Bounds from concavity in the Hubbard model on the ladder with decorated rungs at n = 1/2

Spin-½ electrons move on an infinite one-dimensional lattice with sites A, B and C in each cell. Each cell's bonds, with the far end's cell offset in brackets, are of two types:
  α (legs): A–A(1), C–C(1), with t = 1
  β (rungs): A–B, B–C, with t = 0.5
Coordination numbers are 3 for A and C, and 2 for B.

  H = −Σ_bonds t T_ij + Σ_sites U d_i,

with T_ij = Σ_σ (c†_iσ c_jσ + h.c.), n_i = n_i↑ + n_i↓ and d_i = n_i↑ n_i↓. Here U = 2. There are n = 1/2 electrons per site, or 3/2 per cell, and e is the ground-state energy per site. What do energy bounds at other values of U prove about w = ⟨∂H/∂U⟩ per site, in any ground state at U = 2?

Bounds on e and w are rounded outwards (lower ones down, upper ones up). Gaps come from the printed numbers.

Here w = (2/3)⟨d_i on A and C⟩ + (1/3)⟨d_i on B⟩, averaged over equivalent terms. The ground state at U = 2 is a trial state at any other U, so e(U) ≤ e(2) + (U − 2)w. A lower bound at a larger U therefore limits w from below, and one at a smaller U from above.

Lower bounds come from Anderson's argument. In a symmetry-averaged state equivalent terms have equal means, so one cell of H − μ Σ n_i has the same mean as any cluster operator h with the same total coefficient for each type of term. That mean is at least the lowest level of h over all particle numbers. The equivalent sites are A ~ C. The coefficients are optimized on the sites A0 A1 B1 A2, and then on A0 A1 A2 A3 B3 A4 A5 A6, there with T_ij and S_i·S_j allowed on further pairs (S_i the spin at i), in 7 s a point. Sites are named by position, so B1 is site B of cell 1. Upper bounds are from matrix-product states of bond dimension up to 56. The gap between the two is given relative to the energy that the upper bound gains over uncorrelated sites, filled at random so as to minimize just the on-site terms. These have energy 0.

At U = 2, with sites numbered from 1 as listed, the coefficients on four sites, at μ = −0.25, round to
  h = −2(T_12 + T_24)/2 − T_23 + 1.31(d_1 + d_4)/2 + 2.69 d_2 + 2 d_3 − 0.33(n_1 + n_4)/2 + 0.83 n_2 + 0.25 n_3.
With 0, 1, 2, … electrons the lowest levels are about 0.00, −1.40, −2.448, −2.451, −2.11, −1.68, −0.29, 3.03, 7.50. The proved minimum gives e ≥ [−2.4508 − 0.25 × 1.5]/3 ≥ −0.942.

At U = 4, the coefficients on four sites, at μ = 0.01, round to
  h = −2(T_12 + T_24)/2 − T_23 + 2.67(d_1 + d_4)/2 + 5.33 d_2 + 4 d_3 − 0.52(n_1 + n_4)/2 + 0.5 n_2 − 0.01 n_3.
The levels are about 0.00, −1.61, −2.633, −2.635, −2.26, −1.31, 0.84, 5.36, 11.94. The proved minimum gives e ≥ [−2.6349 + 0.01 × 1.5]/3 ≥ −0.874. A separate certificate, not shown, has less rounded coefficients, and its own minimum over all particle numbers gives −0.873.

The table's other lower bounds, including all those on 8 sites, come from separate certificates that are not shown. Unless stated otherwise, what follows uses the better lower bound in each row.
U | lower bound, 4 sites | lower bound, 8 sites | upper bound | gap
0 | −1.056 | −0.960 | – | –
0.5 | −1.022 | −0.927 | – | –
1 | −0.992 | −0.898 | −0.775 | 16%
1.5 | −0.965 | −0.872 | – | –
2 | −0.942 | −0.850 | −0.723 | 18%
3 | −0.903 | −0.814 | – | –
4 | −0.873 | −0.786 | −0.656 | 20%
6 | −0.831 | −0.747 | – | –
8 | −0.802 | −0.722 | – | –

The chords from U = 2 are:
  to 0: w ≤ (−0.723 + 0.960)/2 ≤ 0.119
  to 0.5: w ≤ (−0.723 + 0.927)/1.5 ≤ 0.136
  to 1: w ≤ (−0.723 + 0.898) ≤ 0.175
  to 1.5: w ≤ (−0.723 + 0.872)/0.5 ≤ 0.298
  to 3: w ≥ (−0.814 + 0.723) ≥ −0.091
  to 4: w ≥ (−0.786 + 0.723)/2 ≥ −0.032
  to 6: w ≥ (−0.747 + 0.723)/4 ≥ −0.006
  to 8: w ≥ (−0.722 + 0.723)/6 ≥ 0.000
So 0.000 ≤ w ≤ 0.119, from U = 8 and 0. The trial state has 0.044 (uncertified). With four sites the range is −0.014 to 0.167. The short chord to 3 is not the best, and over so small a step the gap 0.127 amounts to 0.13 in w. The lower limit adds nothing to the obvious w ≥ 0.

At U = 1 the best chords go to 8 and 0: w ≥ (−0.722 + 0.775)/7 ≥ 0.007 and w ≤ (−0.775 + 0.960) ≤ 0.185, against 0.060 in the trial state.
At U = 4 the best chords go to 8 and 0: w ≥ (−0.722 + 0.656)/4 ≥ −0.017 and w ≤ (−0.656 + 0.960)/4 ≤ 0.076, against 0.021 in the trial state.
These two ranges overlap, so they do not prove that w changes at all. Concavity also fills in the table: e(2.5) is at least the average of −0.850 and −0.814, so at least −0.832, and at most −0.723 + 0.5 × (0.119) ≤ −0.663.